Building the Kantorovich potential of four electrons on 7 sites of a face-centred cubic lattice

A finite lattice model has four electrons, at most one per site. With coordinates in units of 1/√2, the sites are A (2,0,0), B (1,1,0), C (3,1,0), D (2,2,0), E (2,1,1), F (1,1,2), G (0,2,2). The Coulomb pair energy 36/r is rounded to w = 36, 25, 21, 18, 15, 14 at squared distances r² = 1, 2, 3, 4, 6, 7. The mean occupations are ρ = A 0.8, B 0.6, C 0.5, D 0.3, E 0.7, F 0.3, G 0.8. A plan is a mixture of configurations (lists of occupied sites) with these means, and V is the least mean repulsion of any plan. No quantum state with these occupations has less.

The pair energies are
   B  C  D  E  F  G
A 36 36 25 36 21 15
B    25 36 36 25 21
C       36 36 18 14
D          36 21 18
E             36 21
F                36

Given any potential u on the sites, call a configuration's repulsion minus its sum of u its net energy. If c is the lowest of the 35 net energies, averaging gives V ≥ c + Σ u_i ρ_i. Start from the Fermi–Amaldi potential, 3/4 of Σ_{j≠i} w_ij ρ_j, rounded: u = A 68, B 76, C 72, D 79, E 80, F 76, G 47. The lowest is BCDF, with c = 161 − 76 − 72 − 79 − 76 = −142, so V ≥ −142 + 276.1 = 134.1.

If every lowest configuration has at most k electrons in a set S, but ρ(S) > k, raising u on S by δ gains δ(ρ(S) − k), until a fuller configuration ties. Each step scans many sets for an S with a large gain. It lists the configurations that are lowest, then one that ties with them soonest and its present net energy.
1. S = ABCEG has ρ = 3.4 but gets 2 from BCDF. BCEG has 4 there, at 153 − 76 − 72 − 80 − 47 = −122, so δ = 20/2 = 10. Now u = (78, 86, 82, 79, 90, 76, 57), c = −162, V ≥ 148.1.
2. S = AEFG has ρ = 2.6 but gets at most 2 from BCDF, BCEG, BCFG. ADFG has 3 there, at 136 − 78 − 79 − 76 − 57 = −154, so δ = 8. Now u = (86, 86, 82, 79, 98, 84, 65), c = −178, V ≥ 152.9.
3. S = ABEFG has ρ = 3.2 but gets 3 from ADFG, BCEG, BCFG. ABEG has 4 there, at 165 − 86 − 86 − 98 − 65 = −170, so δ = 8. Now u = (94, 94, 82, 79, 106, 92, 73), c = −202, V ≥ 154.5.
4. S = AC has ρ = 1.3 but gets 1 from ABEG, ADFG, BCEG, BCFG. ABCF has 2 there, at 161 − 94 − 94 − 82 − 92 = −201, so δ = 1. Now u = (95, 94, 83, 79, 106, 92, 73), c = −203, V ≥ 154.8.
5. S = ACDE has ρ = 2.3 but gets at most 2 from ABCF, ABEG, ACFG, ADFG, BCEG, BCFG. ADEG has 3 there, at 151 − 95 − 79 − 106 − 73 = −202, so δ = 1. Now u = (96, 94, 84, 80, 107, 92, 73), c = −205, V ≥ 155.1.

The lowest configurations can now be mixed into ρ, and such a plan attains the bound:
probability | configuration | repulsion | sum of u
0.3 | ADEG | 25 + 36 + 15 + 36 + 18 + 21 = 151 | 356
0.2 | ABCF | 36 + 36 + 21 + 25 + 25 + 18 = 161 | 366
0.2 | ABEG | 36 + 36 + 15 + 36 + 21 + 21 = 165 | 370
0.2 | BCEG | 25 + 36 + 21 + 36 + 14 + 21 = 153 | 358
0.1 | ACFG | 36 + 21 + 15 + 18 + 14 + 36 = 140 | 345
Hence V = 0.3·151 + 0.2·161 + 0.2·165 + 0.2·153 + 0.1·140 = 155.1, which is 29.09 below the mean field, Σ_{i<j} w_ij ρ_i ρ_j = 184.19. Relative to that 29.09, the gap was 72% initially, 24% after step 1, 2.1% after step 3 and 1.0% after step 4.

Other starting points would have given:
trial potential | u, rounded | lowest | V ≥ | gap
zero | 0, 0, 0, 0, 0, 0, 0 | ADFG | 136 | 66%
the Hartree potential Σ_{j≠i} w_ij ρ_j | 91, 102, 96, 106, 107, 101, 63 | BCDF | 125.4 | 102%
the potential of ρ less the one unit of charge nearest the site (its own first) | 83, 87, 78, 80, 96, 76, 55 | ABCF, ADEG, BCEG | 152.6 | 8.6%